The order of the low levels of two electrons on six charges 3/4 (line, R = 2.5 bohr)

Two electrons move in the continuum around fixed point charges: X(1), X(2), X(3), X(4), X(5) and X(6) lie on a line in that order, with spacing R, where R = 2.5. In atomic units Ĥ = h₁ + h₂ + 1/r₁₂, with h = −∇²/2 − (3/4)/r_X(1) − (3/4)/r_X(2) − (3/4)/r_X(3) − (3/4)/r_X(4) − (3/4)/r_X(5) − (3/4)/r_X(6). Energies omit the Coulomb energy among the centres, 5·(9/16)/2.5 + 4·(9/16)/5 + 3·(9/16)/7.5 + 2·(9/16)/10 + (9/16)/12.5 = 1.9575. The point group is D∞h, of whose rotations about the z axis only multiples of 45° are used to sort the states. Levels are numbered 1¹Σg⁺, 2¹Σg⁺, … in each sector. How much of their order can be proved?

Bounds are rounded outwards (lower ones down, upper ones up). Gaps come from the printed numbers.

The states of h below −0.46 are counted by the eigenvalues above 1 of its Birman–Schwinger kernel. Expanding that in 2310 Sturmians, with a bound on the rest, shows that eigenvalue number 24 is at most 0.986, so there are only 23: 5×σg + 4×σu + 3×πu + 2×πg + δg + δu. Gaussian orbitals |i⟩ approximate those, and 3×σg + 2×σu + πg + πu more allow for correlation. Bounds on their residuals prove h ≥ Σ eᵢ|i⟩⟨i| − 0.46(1 − P), where P projects on all 32. These are the main ones used below, with their radius about the centre of charge, their mean inverse distance from each kind of centre (which shows where they sit) and their e:

orbital | √⟨r²⟩ | ⟨1/r_X(1)⟩ | ⟨1/r_X(2)⟩ | ⟨1/r_X(3)⟩ | e
1σg | 2.49 | 0.18 | 0.34 | 0.61 | −1.3353
1σu | 3.74 | 0.24 | 0.46 | 0.40 | −1.2235
2σg | 4.48 | 0.30 | 0.42 | 0.34 | −1.0984
2σu | 4.91 | 0.35 | 0.30 | 0.39 | −0.9607
1πu | 3.5 | 0.16 | 0.25 | 0.34 | −0.8192
3σg | 5.8 | 0.40 | 0.32 | 0.25 | −0.8011
1πg | 4.7 | 0.19 | 0.26 | 0.26 | −0.7169

Without repulsion a configuration has its bare energy, the sum of its e. A state with an electron outside P is only known to lie above −1.3353 − 0.46 = −1.7953, a ceiling on every bound from these orbitals. Bazley's projection restores part of the repulsion: by Cauchy–Schwarz, 1/r₁₂ is at least the operator that is (Q r₁₂ Q)⁻¹ on a set Q of configurations and 0 elsewhere, so that replacement lowers every level. Here Q holds all 1024 products, and the true Ĥ in the same space gives upper bounds (76 s). Each gap is relative to the level's distance below the one-electron ion at −1.335.

level | leading configuration (uncertified) | its bare energy | lower | upper | gap
1¹Σg⁺ | (1σg)² 59% | −1.3353 − 1.3353 = −2.6706 | −2.370 | −2.366 | 0.39%
1³Σu⁺ | 1σg 1σu 91% | −1.3353 − 1.2235 = −2.5588 | −2.356 | −2.353 | 0.29%
1¹Σu⁺ | 1σg 1σu 63% | −1.3353 − 1.2235 = −2.5588 | −2.240 | −2.234 | 0.67%
1³Σg⁺ | 1σg 2σg 92% | −1.3353 − 1.0984 = −2.4337 | −2.220 | −2.217 | 0.34%
2¹Σg⁺ | (1σu)² 28% | −1.2235 − 1.2235 = −2.4470 | −2.186 | −2.176 | 1.2%
2³Σu⁺ | 1σu 2σg 78% | −1.2235 − 1.0984 = −2.3219 | −2.132 | −2.128 | 0.50%
3¹Σg⁺ | 1σg 2σg 43% | −1.3353 − 1.0984 = −2.4337 | −2.101 | −2.093 | 1.1%
3³Σu⁺ | 1σg 2σu 83% | −1.3353 − 0.9607 = −2.2960 | −2.072 | −2.067 | 0.68%
2¹Σu⁺ | 1σu 2σg 27% | −1.2235 − 1.0984 = −2.3219 | −2.046 | −2.032 | 2.0%
2³Σg⁺ | 1σu 2σu 75% | −1.2235 − 0.9607 = −2.1842 | −1.980 | −1.975 | 0.78%
4¹Σg⁺ | (2σg)² 33% | −1.0984 − 1.0984 = −2.1968 | −1.978 | −1.965 | 2.1%
3¹Σu⁺ | 1σu 2σg 33% | −1.2235 − 1.0984 = −2.3219 | −1.962 | −1.952 | 1.6%
3³Σg⁺ | 1σg 3σg 82% | −1.3353 − 0.8011 = −2.1364 | −1.930 | −1.924 | 1.0%
1³Πu | 1σg 1πu 84% | −1.3353 − 0.8192 = −2.1545 | −1.915 | −1.910 | 0.87%
5¹Σg⁺ | 1σg 3σg 36% | −1.3353 − 0.8011 = −2.1364 | −1.908 | −1.892 | 2.9%
1¹Πu | 1σg 1πu 72% | −1.3353 − 0.8192 = −2.1545 | −1.893 | −1.887 | 1.1%
4³Σu⁺ | 2σg 2σu 75% | −1.0984 − 0.9607 = −2.0591 | −1.879 | −1.873 | 1.1%
1¹Πg | 1σg 1πg 55% | −1.3353 − 0.7169 = −2.0522 | −1.874 | −1.872 | 0.37%
1³Πg | 1σg 1πg 57% | −1.3353 − 0.7169 = −2.0522 | −1.865 | −1.862 | 0.57%

The same calculation puts every other level at −1.841 or above, so exactly 8·1 + 2·2 + 7·3 + 2·6 = 45 states lie lower, counting each level's spin and spatial degeneracy. The proved order is 1¹Σg⁺ < 1³Σu⁺ < 1¹Σu⁺ < 1³Σg⁺ < 2¹Σg⁺ < 2³Σu⁺ < 3¹Σg⁺ < 3³Σu⁺ < 2¹Σu⁺ < {2³Σg⁺, 4¹Σg⁺} < 3¹Σu⁺ < 3³Σg⁺ < 1³Πu < {5¹Σg⁺, 1¹Πu} < {4³Σu⁺, 1¹Πg} < 1³Πg, with overlapping enclosures in braces.

Separate Temple–Lehmann bounds with correlated Gaussians narrow 1¹Σg⁺ to [−2.3667334, −2.3666806], 1³Σu⁺ to [−2.3537885, −2.3537466] and 1¹Σu⁺ to [−2.2355090, −2.2354307].

Where one configuration makes up at least half of both a triplet and a singlet of the same symmetry, the best of these enclosures test Hund's rule. The means are those of the pure configuration in each spin:

configuration | levels | ⟨r₁₂⟩ | ⟨1/r₁₂⟩ | singlet − triplet | lower level
1σg 1σu | 1³Σu⁺, 1¹Σu⁺ | 5.06, 3.02 | 0.231, 0.455 | [0.1182376, 0.1183578] | triplet
1σg 1πu | 1³Πu, 1¹Πu | 4.21, 3.76 | 0.280, 0.347 | [0.017, 0.028] | triplet
1σg 1πg | 1³Πg, 1¹Πg | 4.95, 4.88 | 0.240, 0.265 | [−0.012, −0.007] | singlet